TM gap above band 2 of a square photonic crystal of square rods, with plane group p4mm

Light in the plane of an infinite crystal obeys −∇²E = (2πν)² εE, for the field perpendicular to the plane, where ν is 1 over the vacuum wavelength. The cell is spanned by perpendicular vectors of length 1. With centres in fractional coordinates, ε = 9 in squares of side 0.36 (parallel to the axes) centred at (0, 1/2) and (1/2, 0); ε = 9 in a square of side 0.18 (parallel to the axes) centred at (0, 0); and ε = 1 elsewhere. Bound max ν₂(k) and min ν₃(k) over the Brillouin zone.

Bounds, including that on |k|, are rounded outwards (lower ones down, upper ones up). So are the percentages that bound gap/midgap, which come from the printed bounds on ν.

Wave vectors are listed in the reciprocal basis, so exp(2πi G·r) is periodic for integers G = (h, j), and |G|² = h² + j². The squares fill f = 2×0.36² ≈ 0.2592 and 0.18² ≈ 0.03240 of the cell. So ε has mean 3.333 and Fourier coefficients 8 × Σ f F S, where F is the product of sin x/x at x = π × side × each Cartesian component of G, and S is the mean of exp(−2πi G·r) over the centres. These are the first few, with each entry calculated from unrounded values:

G | G² | F | S | coefficient
(1, 0) | 1 | 0.800, 0.948 | 0, 1 | 0.246
(1, 1) | 2 | 0.640, 0.898 | −1, 1 | −1.095
(2, 0) | 4 | 0.341, 0.800 | 1, 1 | 0.914
(2, 1) | 5 | 0.273, 0.758 | 0, 1 | 0.196
(2, 2) | 8 | 0.116, 0.640 | 1, 1 | 0.407
(3, 0) | 9 | −0.073, 0.585 | 0, 1 | 0.152
(3, 1) | 10 | −0.059, 0.554 | −1, 1 | 0.265

Write [g] for a function's matrix in the kept plane waves. Ritz's method, with [ε], gives upper bounds. By Cauchy–Schwarz, multiplication by a positive g is at least the operator that is [1/g]⁻¹ on those waves and 0 on the rest. Apply that to g = c − ε, with a constant c > 9. The omitted waves then decouple and see ε = c. So replacing [ε] by c − [1/g]⁻¹ gives lower bounds, so long as each omitted wave has |k + G|² ≥ cν².

For example, at k = (1/2, 0) keep the two waves with |k + G|² = 0.25, the next having 1.25. The better standing wave puts 0.2916 + 0.0307 of its square in the squares, so ν₁² ≤ 0.25/(0.3223×9 + 0.6777×1), or ν₁ ≤ 0.265. For ν = 0.236, c ≈ 22.44, and the replacement's larger eigenvalue is c − 1/(0.3223×0.074405 + 0.6777×0.046642) ≈ 4.451, at most |k|²/ν² ≈ 4.489. So ν₁ ≥ 0.236 there.

Symmetry and time reversal leave 1/8 of the zone, a triangle with corners Γ = (0, 0), X = (1/2, 0) and M = (1/2, 1/2). There |k| ≤ 0.7072, so c = (least omitted |G| − 0.7072)²/0.6², rounded down, serves up to ν = 0.6. Where a coarse search puts the edges:

waves | next G² | c | ν₂ at Γ | ν₃ at M | time
13 | 5 | 6.49 | ≤ 0.395, no lower bound | ≤ 0.425, no lower bound | 3 ms
45 | 16 | 30.1 | [0.3803, 0.3849] | [0.4024, 0.4122] | 8 ms
137 | 45 | 100 | [0.38384, 0.38446] | [0.4097, 0.4115] | 33 ms
349 | 113 | 273 | [0.38427, 0.38440] | [0.41092, 0.41129] | 0.3 s

With 349 waves, the symmetry points and corners have:

k | vacuum ν² | ν₂ | ν₃
Γ | 0, 1 (×4) | [0.384, 0.385] | [0.560, 0.561]
X | 1/4 (×2), 5/4 (×4) | [0.266, 0.267] | [0.511, 0.512]
M | 1/2 (×4) | [0.318, 0.319] | [0.410, 0.412]

The quadratic form is convex in k. So on a triangle, the top Ritz value in the centre's two lowest states is greatest at a corner, and bounds ν₂ from above. Five triangles give ν₂ ≤ 0.3896:

corners | its ν there
Γ, (1/8, 0), (1/8, 1/8) | 0.3896, 0.3797, 0.3767
(1/8, 0), (1/4, 0), (1/8, 1/8) | 0.3792, 0.3604, 0.3781
(1/8, 1/8), (1/4, 0), (1/4, 1/4) | 0.3773, 0.3635, 0.3535
(1/4, 0), X, (1/4, 1/4) | 0.3583, 0.2805, 0.3699
(1/4, 1/4), X, M | 0.3682, 0.2864, 0.3567

For ν₃, take the lower-bound form, replace it by its tangent in k at the centre, and add a large penalty, of rank two, on its own two lowest states there. The least eigenvalue is then at most ν₃², and concave in k, so it's least at a corner. Five triangles give ν₃ ≥ 0.4013:

corners | its ν there
Γ, X, (1/4, 1/4) | 0.5333, 0.4819, 0.4626
(1/4, 1/4), X, (1/2, 1/4) | 0.4500, 0.5022, 0.4571
(1/4, 1/4), (1/2, 1/4), (3/8, 3/8) | 0.4679, 0.4501, 0.4315
(3/8, 3/8), (1/2, 1/4), (1/2, 3/8) | 0.4272, 0.4572, 0.4258
(3/8, 3/8), (1/2, 3/8), M | 0.4312, 0.4242, 0.4013

Now bisect the worst cell repeatedly, each half keeping its parent's bound if that is better.

triangles | max ν₂ ≤ | min ν₃ ≥ | gap/midgap ≥ | time
1 + 1 | 0.4438 | 0.3348 | not proved | 90 ms
5 + 5 | 0.3896 | 0.4013 | 2.9% | 0.5 s
20 + 20 | 0.3844 | 0.4109 | 6.6% | 2.2 s

So 0.3844 < ν < 0.4109 has no TM mode. Conversely ν₂ ≥ 0.38427 at Γ and ν₃ ≤ 0.41129 at M, which encloses both edges and limits the ratio to 6.8%. Before rounding, the cutoff's uncertainty in those two levels makes up nearly all of the enclosures' combined width. Those two Ritz states hold 97% and 77% of their electric energy where ε = 9.

TE modes fill this gap: band 1 runs from 0 at Γ to above 0.475 at M.

With 145 waves and other sizes:

side | max ν₂ | min ν₃
0.33, 0.15 | [0.397, 0.400] | [0.450, 0.454]
0.35, 0.17 | [0.388, 0.390] | [0.422, 0.425]
0.37, 0.19 | [0.379, 0.381] | [0.396, 0.399]
0.39, 0.21 | [0.371, 0.373] | [0.373, 0.376]

Raising ε anywhere lowers every frequency, so 0.39 < ν < 0.396 stays free of TM modes even if each side errs independently by up to 0.01.